Casimir bounds for a Heisenberg magnet in a field on a star with six arms

Site i has spin sᵢ and spin vector Sᵢ (ħ = 1). Enclose the lowest eigenvalue E₀ of
  (a) H = S₁·S₂ + S₁·S₃ + S₁·S₄ + S₁·S₅ + S₁·S₆ + S₁·S₇ − Σᵢ Sᵢᶻ, with all spins 1/2
  (b) H = 3S₁·S₂ + 2S₁·S₃ + 2S₁·S₄ + 3S₁·S₅ + 3S₁·S₆ + 3S₁·S₇ − 15Σᵢ Sᵢᶻ, with spin 3/2 on site 1; 1 on sites 2, 3, 4, 5, 6 and 7

Bounds are rounded outwards (lower ones down, upper ones up). Percentages come from the rounded numbers as printed.

(a) Giving each term its own lowest eigenvalue, E₀ ≥ −8. Larger blocks can do better, and the addition of angular momenta solves some of them.

If the spins of two groups of sites add up to p ≥ q, the scalar product of their spin vectors is at least −q(p + 1). Two groups of sites whose spins add up to p and q have, at total spin S, a scalar product of at least [S(S+1) − p(p+1) − q(q+1)]/2. When a block's field μ equals one of its allowed values of S, S(S+1)/2 − μS is least there. Allowing single bonds to take shares of the field, write H as the sum of the left sides in
  −S₂ᶻ ≥ −1/2
  −S₃ᶻ ≥ −1/2
  −S₄ᶻ ≥ −1/2
  −S₆ᶻ ≥ −1/2
  −S₇ᶻ ≥ −1/2
  S₁·S₂ ≥ −(1/2)·(3/2) = −3/4
  S₁·S₃ ≥ −3/4
  S₁·S₄ ≥ −3/4
  S₁·S₅ − (S₁ + S₅)ᶻ ≥ (2 − 2·(3/4))/2 − 1 = −3/4
  S₁·S₆ ≥ −3/4
  S₁·S₇ ≥ −3/4
So E₀ ≥ −7.

Allowing stars (a site with some of its neighbours), write H as the sum of the left sides in
  (5/7)S₁·(S₂ + S₃ + S₄ + S₅ + S₆ + S₇) ≥ −(5/7)·(1/2)·4 = −10/7
  (2/7)[S₁·(S₂ + S₃ + S₄ + S₅ + S₆ + S₇) − (7/2)(S₁ + S₂ + S₃ + S₄ + S₅ + S₆ + S₇)ᶻ] ≥ (2/7)[(63/4 − 3/4 − 12)/2 − 49/4] = −43/14
The shared terms add up: 5/7 + 2/7 = 1 for S₁·S₂, S₁·S₃, S₁·S₄, S₁·S₅, S₁·S₆, S₁·S₇; −(2/7)·(7/2) = −1 for S₁ᶻ, S₂ᶻ, S₃ᶻ, S₄ᶻ, S₅ᶻ, S₆ᶻ, S₇ᶻ. So E₀ ≥ −9/2 = −4.5.

For an upper bound, take the state with
  S₄ + S₅ + S₆ (spin 3/2) and S₁ coupled to spin 1 up, with scalar product −5/4 and ⟨S₁ᶻ⟩ = −1/4, ⟨S₄ᶻ⟩ = ⟨S₅ᶻ⟩ = ⟨S₆ᶻ⟩ = 5/12
  S₂ᶻ = S₃ᶻ = S₇ᶻ = 1/2
In a group of sites at its largest spin p, Sᵢ acts as sᵢ/p times the group's spin, and an inner bond gives sᵢsⱼ. The moments follow from a rule: if spins p and q are coupled to total spin S with Sᶻ = S, the first has the mean z component [S(S+1) + p(p+1) − q(q+1)]/(2S + 2). A bond between separate factors of the state gives ⟨Sᵢᶻ⟩⟨Sⱼᶻ⟩. This gives ⟨H⟩ = (−1/4)·(1/2) + (−1/4)·(1/2) − 5/12 − 5/12 − 5/12 + (−1/4)·(1/2) − 5/2 = −33/8 = −4.125.

Hence −4.5 ≤ E₀ ≤ −4.125, a gap of 9.1% of the trial energy's depth below the spectrum's mean (at 0). Numerically (uncertified) E₀ ≈ −4.5000, so the upper bound has all of the slack.

(b) Term by term, E₀ ≥ −305/2.

Allowing single bonds to take shares of the field, write H as the sum of the left sides in
  (21/2)(−S₂ᶻ) ≥ −21/2
  12(−S₃ᶻ) ≥ −12
  12(−S₄ᶻ) ≥ −12
  15(−S₅ᶻ) ≥ −15
  15(−S₆ᶻ) ≥ −15
  (21/2)(−S₇ᶻ) ≥ −21/2
  3[S₁·S₂ − (3/2)(S₁ + S₂)ᶻ] ≥ 3[(15/4 − 15/4 − 2)/2 − 9/4] = −39/4
  2[S₁·S₃ − (3/2)(S₁ + S₃)ᶻ] ≥ 2[(15/4 − 15/4 − 2)/2 − 9/4] = −13/2
  2[S₁·S₄ − (3/2)(S₁ + S₄)ᶻ] ≥ −13/2
  3S₁·S₅ ≥ −3·1·(5/2) = −15/2
  3S₁·S₆ ≥ −15/2
  3[S₁·S₇ − (3/2)(S₁ + S₇)ᶻ] ≥ −39/4
Here −21/2 − 3·(3/2) = −15 for S₂ᶻ, S₇ᶻ; −12 − 2·(3/2) = −15 for S₃ᶻ, S₄ᶻ; −3·(3/2) − 2·(3/2) − 2·(3/2) − 3·(3/2) = −15 for S₁ᶻ. So E₀ ≥ −245/2 = −122.5.

Allowing stars, write H as the sum of the left sides in
  (7/2)(−S₃ᶻ) ≥ −7/2
  (7/2)(−S₄ᶻ) ≥ −7/2
  S₁·(S₂ + S₅ + S₆ + S₇) − (7/2)(S₁ + S₂ + S₅ + S₆ + S₇)ᶻ ≥ (63/4 − 15/4 − 20)/2 − 49/4 = −65/4
  (3/2)[S₁·(S₂ + S₃ + S₄ + S₅ + S₆ + S₇) − (11/2)(S₁ + S₂ + S₃ + S₄ + S₅ + S₆ + S₇)ᶻ] ≥ (3/2)[(143/4 − 15/4 − 42)/2 − 121/4] = −423/8
  (1/2)[S₁·(S₂ + S₃ + S₄ + S₅ + S₆ + S₇) − (13/2)(S₁ + S₂ + S₃ + S₄ + S₅ + S₆ + S₇)ᶻ] ≥ (1/2)[(195/4 − 15/4 − 42)/2 − 169/4] = −163/8
Here −7/2 − (3/2)·(11/2) − (1/2)·(13/2) = −15 for S₃ᶻ, S₄ᶻ; 1 + 3/2 + 1/2 = 3 for S₁·S₂, S₁·S₅, S₁·S₆, S₁·S₇; −1·(7/2) − (3/2)·(11/2) − (1/2)·(13/2) = −15 for S₁ᶻ, S₂ᶻ, S₅ᶻ, S₆ᶻ, S₇ᶻ; 3/2 + 1/2 = 2 for S₁·S₃, S₁·S₄. So E₀ ≥ −193/2 = −96.5.

For an upper bound, take the state with
  S₃ + S₄ + S₆ + S₇ (spin 4) and S₁ coupled to spin 7/2 up, with scalar product −4 and ⟨S₁ᶻ⟩ = −1/18, ⟨S₃ᶻ⟩ = ⟨S₄ᶻ⟩ = ⟨S₆ᶻ⟩ = ⟨S₇ᶻ⟩ = 8/9
  S₂ᶻ = S₅ᶻ = 1
This gives ⟨H⟩ = 3·(−1/18) + 2·(−1) + 2·(−1) + 3·(−1/18) + 3·(−1) + 3·(−1) − 15·(11/2) = −557/6 ≤ −92.8333.

Hence −96.5 ≤ E₀ ≤ −92.8333, a gap of 3.9% of the trial energy's depth below the spectrum's mean (at 0). Numerically E₀ ≈ −96.0090, so the upper bound has 87% of the slack.